The valence s population of B in BP from density matrices under an energy cap

BP has a bond of 1.66 Å, with z pointing from B to P. Ĥ is the Coulomb Hamiltonian of 8 electrons (12 more are frozen) in 8 orbitals: 5σ² 6σ² 2π⁴ of Hartree–Fock (RHF) in cc-pVTZ, and the 4 virtual combinations closest to the STO-3G space. Its rounded integrals define a finite-basis problem, not the continuum one. Energies are in mEh, with totals counted from E(RHF) = −365.238 Eh. The Fock levels are 5σ −823 (62% on P), 6σ −471 (66% on P), 2π −344 (58% on P), 7σ −11 (78% on B), 3π 198 (58% on B) and 8σ 673 (51% on P). Percentages are uncertified weights of orbitals on atoms and, below, of vectors in excitations i → a of the RHF determinant (only the largest are listed).

ψ is the lowest of 492 ¹A₁ states (in C₂v), and A is the valence s population of B, the number of electrons in that atomic orbital. Operators are projected on these states. Atomic orbitals are the valence STO-3G functions, projected on the active orbitals and Löwdin-orthogonalized. Enclose ⟨A⟩ in ψ by semidefinite programs over the 352 elements of the one- and two-electron density matrices, given the electron number N, the spin S and an upper bound U on the energy. Bounds are rounded outwards. Widths are taken from the printed bounds; other table entries, intermediate steps and diagnostics use unrounded values.

The one-electron matrix of A has the rounded eigenvalues 0 (×7), 1. Filling the unrounded ones from either end with 4 pairs gives A₋ = 0 ≤ A ≤ A₊ = 2. Shell by shell, RHF gives 2×0.2963 (5σ) + 2×0.3382 (6σ) ≈ 1.269. Every state has ⟨O†O⟩ ≥ 0 for O ~ aa (D), a†a† (Q) and a†a (G), and ⟨O†O + OO†⟩ ≥ 0 for aaa (T1) and a†aa (T2). For O ~ a†a that keep its spin and spatial symmetry, the eigenstate ψ also obeys 8 Brillouin equations ⟨[Ĥ, O]⟩ = 0 (B) and, being the lowest, stability, ⟨[O†, [Ĥ, O]]⟩ ≥ 0 (St). So ⟨A⟩ lies between the extremes of A over all density matrices that pass these tests and have ⟨Ĥ⟩ ≤ U; no gap is needed. With U = −118.72, from full CI, verified dual solutions give these intervals, whose widths are in units of 0.0200, the distance from RHF's 1.2690 to the uncertified true 1.2490:
conditions | largest block | seconds | energy ≥ | ⟨A⟩ | width
D and occupations ≤ 2 | 16 | 0.10 | −2304 | [A₋, A₊] | 100
DQ | 16 | 0.13 | −1215 | [A₋, 1.97] | 98
DQG | 24 | 0.26 | −145 | [0.97, 1.54] | 28
DQG + B | 24 | 0.28 | −145 | [1.11, 1.41] | 15
DQG + T1 + T2 | 160 | 7.0 | −120.3 | [1.18, 1.32] | 7.0
DQG + T1 + T2 + B | 160 | 6.2 | −120.3 | [1.224, 1.272] | 2.4

B removes 47% of the DQG width. It cannot raise the energy bound, since the relaxed set is closed under orbital rotations. T1 and T2 take the distance from that bound to U from 26.28 to 1.58, for which a square-root law predicts a width of 0.57×√(1.58/26.28) ≈ 0.14; it is 0.14. Keeping occupations between 0 and 2, DQG + B gives [1.00, 1.47] without D, [1.03, 1.52] without Q and [0.04, 1.86] without G.

On states of this N and S, with the squares O†O sorted by O's spin, the DQG certificates read, with rounded multipliers, A − 0.97 ⪰ 0.00605(U − Ĥ) + squares, whose mean in ψ includes 54% from singlet G, 15% from triplet G and 12% from singlet Q; and 1.54 − A ⪰ 0.00484(U − Ĥ) + squares, whose mean in ψ includes 46% from singlet G, 26% from triplet G and 11% from triplet D. DQG's extreme one-electron density matrices (uncertified) differ most in:
element | of A | at the minimum | in ψ | at the maximum
6σ–7σ | 0.273 | −0.132 | 0.134 | 0.281
5σ–7σ | 0.255 | −0.222 | −0.071 | 0.037
6σ–8σ | 0.222 | −0.128 | −0.054 | 0.075
2π–3π | 0 | −0.057 | 0.024 | 0.127
The minimum has |⟨[Ĥ, O]⟩| = 160 for the rotation of 6σ into 7σ, and a violated doublet T2 condition, led by a†(3π) a(3π) a(2π). The maximum has |⟨[Ĥ, O]⟩| = 170 for the rotation of 6σ into 8σ, and a violated doublet T2 condition, led by a†(3π) a(3π) a(2π).

Looser caps give these intervals, beside the extremes over genuine states under the same cap:
cap U | all ¹A₁ states (uncertified) | DQG | DQG + B | DQG + B + St
none | – | [A₋, A₊] | [A₋, A₊] | [A₋, A₊]
0 (RHF) | [0.55, 1.79] | [0.49, 1.84] | [0.76, 1.67] | [0.77, 1.67]
−104.2 (CISD) | [1.03, 1.46] | [0.89, 1.60] | [1.06, 1.45] | [1.06, 1.45]
−118.72 (full CI) | [1.243, 1.255] | [0.97, 1.54] | [1.11, 1.41] | [1.11, 1.41]

Under the RHF cap, DQG + B gives a narrower interval than perfect knowledge of which density matrices belong to states would.